Rydberg blockade on a king's graph with vacancies (10 atoms), at detuning Δ = 2

10 atoms sit on a square grid of spacing 1 (dots are empty):
  .  1  2  3
  4  5  6  .
  .  7  .  8
  9  .  . 10
A radius of 1.6 blockades 16 pairs: 1–2, 1–4, 1–5, 1–6, 2–3, 2–5, 2–6, 3–6, 4–5, 4–7, 5–6, 5–7, 6–7, 6–8, 7–9, 8–10. No such pair may be doubly excited. In units of half the Rabi frequency, H = −Σ σˣᵢ − Δk on the allowed configurations, where k counts excited atoms and Δ = 2. Bound the lowest energy E₀.

Bounds, including those on Hψ/ψ, ⟨k⟩ and the cliques' levels, are rounded outwards (lower ones down, upper ones up). Widths come from the printed bounds.

Keeping the blockade only inside the cliques {1,4,5}, {2,3,6}, {7,9}, {8,10} enlarges the space, which can only lower the energy. Each clique is then a superatom whose drive grows as √size, with lowest level −(2 + √(4 + 4×3))/2 = −3 and −(2 + √(4 + 4×2))/2 > −2.733, so E₀ ≥ −2×3 − 2×2.733 = −11.466.

Off-diagonal elements are ≤ 0, so E₀ ≥ min Hψ/ψ for any ψ > 0 (Barta). The N(k) configurations with k excitations leave at most F(k) atoms free to be excited. Take ψ = 1ᵏ. Then Hψ/ψ (last column) is lowest for an excited set that leaves the most free:
k | N | such a set | its free atoms | F | −k − 2k − F ≥
0 | 1 | {} | {1…10} | 10 | −10
1 | 10 | {9} | {1…6,8,10} | 8 | −11
2 | 29 | {9,10} | {1…6} | 6 | −12
3 | 32 | {3,8,9} | {1,4,5} | 3 | −12
4 | 11 | {1,3,7,8} | {} | 0 | −12
So this ψ gives E₀ ≥ −12.00. From above, ψ = 1.5ᵏ weights the rows by N×2.25ᵏ ≈ 1, 22.5, 147, 365, 282. The unrounded weights give ⟨k⟩ ≥ 3.106, so E₀ ≤ −(2 + 2/1.5)⟨k⟩ ≤ −10.35.

Now let ψ be any function of k. Barta gives E₀ ≥ −11.95 if every ratio r(k) = ψ(k+1)/ψ(k) has F(k)r(k) ≤ 11.95 − 2k − k/r(k−1). Rounding each down:
  r(0) = 11.95/10 → 1.195
  r(1) = (11.95 − 2 − 1/1.195)/8 → 1.139
  r(2) = (11.95 − 4 − 2/1.139)/6 → 1.032
  r(3) = (11.95 − 6 − 3/1.032)/3 → 1.014
and finally 11.95 − 8 − 4/1.014 ≈ 0.0052 ≥ 0. This is a tridiagonal eigenproblem with squared off-diagonals (k+1)F(k) = 10, 16, 18, 12. Rayleigh's upper bound replaces F(k) by its mean (k+1)N(k+1)/N(k), giving 10, 2²×29/10 ≈ 11.6, 3²×32/29 ≈ 9.93, 4²×11/32 ≈ 5.50.

Or each excited atom brings its own factor:
atoms | neighbours | factor | true occupation ≈
9 | 9: {7} | 1.56 | 0.77
10 | 10: {8} | 1.37 | 0.46
3 | 3: {2,6} | 1.3 | 0.67
8 | 8: {6,10} | 1.37 | 0.33
4 | 4: {1,5,7} | 1.2 | 0.37
1 | 1: {2,4,5,6} | 1.03 | 0.24
2 | 2: {1,3,5,6} | 0.85 | 0.09
7 | 7: {4,5,6,9} | 1.09 | 0.06
5 | 5: {1,2,4,6,7} | 0.8 | 0.14
6 | 6: {1,2,3,5,7,8} | 0.85 | 0.04
Of the 83 configurations, none is worse than the first of these three:
  none excited, all free: −1.03 − 2×0.85 − 1.3 − 1.2 − 0.8 − 1.09 − 2×1.37 − 1.56 ≥ −11.420
  {9} excited, {1…6,8,10} free: −2 − 1/1.56 − 1.03 − 2×0.85 − 1.3 − 1.2 − 0.8 − 2×1.37 ≥ −11.412
  {10} excited, {1…7,9} free: −2 − 1/1.37 − 1.03 − 2×0.85 − 1.3 − 1.2 − 0.8 − 1.09 − 1.56 ≥ −11.410
So E₀ ≥ −11.420, against −12.00 with one factor.

Barta's and Rayleigh's bounds, each optimized separately, with parameters counted after symmetry and widths relative to the 2.7611 that driving provably gains below −8:
  ψ(k), from the two tridiagonal eigenvalues (4 parameters): [−11.9474, −10.3772], 57%
  a factor per excited atom (10 parameters): [−11.3929, −10.7077], 25%
  × a function of k (13 parameters): [−11.3124, −10.7093], 22%
  × a factor per free atom (20 parameters): [−10.9409, −10.7555], 6.7%
  × pair factors at distance 2 in the blockade graph (31 parameters): [−10.8935, −10.7563], 5.0%
  eigenvector (all 83 configurations): [−10.7612, −10.7611]

Eigenvectors also give E₀ ≥ −9.9846 at Δ = 1.75 and −11.5642 at 2.25. By concavity in Δ, the ground state's ⟨k⟩ lies between 4(10.7611 − 9.9846) = 3.106 and 4(11.5642 − 10.7611) = 3.2124. So a measurement finds one of the 11 maximum independent sets with probability ≥ ⟨k⟩ − 3 ≥ 0.106 (numerically 0.39).